Gap of an XYZ ferromagnet at its factorizing field on the honeycomb lattice

Spins ½ sit on the honeycomb lattice (each site has 3 neighbours). H sums a term h over the bonds: P + 2Q, where P projects on 3|↑↑⟩ − 5|↓↓⟩ and Q on the singlet. Bound the least nonzero level Δ in the limit of large tori.

All bounds are rounded outwards (lower ones down, upper ones up). The percentage width comes from the printed bounds.

In Pauli matrices, h = 3/4 − (49/68)XX′ − (19/68)YY′ − (1/4)ZZ′ − (2/17)(Z + Z′). The two uniform products of |↑⟩ ± (√15/5)|↓⟩ have zero energy, and overlap by 1/4 per site.

Upper bounds. Call one ground state's spin 0 and the orthogonal spin 1. Then h gives 01 the energy 49/34 and 11 the energy 2/17, with amplitude −19/34 for 01 ↔ 10 and −√15/17 for 01 ↔ 11. Waves of a few flips become orthogonal to both ground states on large tori. One flip spread evenly over all sites costs 3 × 15/17 = 45/17. The normalized uniform waves of one flip and two on bonds have the matrix [[45/17,−3√10/17], [−3√10/17,100/17]], whose lowest level gives Δ ≤ 2.56. Bloch waves of all configurations within 1, 2 moves of one flip (5, 17 per cell, 0.02 s) give 2.56, 2.54, and 95.9% of the best one's weight is on single flips. Allowing up to 5 moves gains nothing in the first 3 digits.

Lower bounds come from H² ≥ γH. In H², products of disjoint bonds are ≥ 0, and adjacent ones obey {h,h′} ≥ −c(h + h′), with c set by the worse parity sector of three spins:
on ↓↑↑, ↑↓↑, ↑↑↓, ↓↓↓: h + h′ = [[43,−34,0,−15], [−34,68,−34,0], [0,−34,43,−15], [−15,0,−15,50]]/34, {h,h′} = [[612,−1462,1381,−885], [−1462,2312,−1462,1020], [1381,−1462,612,−885], [−885,1020,−885,1250]]/1156, c = 0.5260 ≤ 0.526
Also h ≤ h² ≤ 2h. So each bond is left with γ = 1 − 4 × 0.526 ≈ −1.1, which proves nothing.

Knabe's argument squares the star of bonds at each site, which counts each adjacent pair once and each h² twice. The star of 3 has gap ≥ 0.978 (a root of 289x³ − 2312x² + 5138x − 3084). Then each bond is left with γ = 0.978 + 0.978 − 2 ≈ −0.044, which proves nothing.
The hexagons of bonds have gap ≥ 1.433. Square each instead, correct the count of h², and pay c for the adjacent pairs left over. Then each bond is left with γ = 2 × 1.433 − 2, and Δ ≥ 0.866.

A semidefinite program instead splits H² − γH, sharing out its nearby products and each P and Q among clusters so that every cluster's operator is ≥ 0:
clusters added | shapes so far | unknown weights | Δ ≥ | seconds
three connected sites | 1 | 2 | fails (≈ −0.31) | 0.01
a site with its neighbours and all their mutual bonds | 2 | 5 | 0.769 | 0.03
loops of 6 sites | 3 | 10 | 1.67 | 0.08
all connected sets of 4 | 5 | 22 | 1.69 | 0.09
all connected sets of 5 | 9 | 66 | 1.77 | 0.2
Without the products of disjoint bonds, the last row would give 0.784.

So 1.77 ≤ Δ ≤ 2.54, a width of 30% of the upper bound.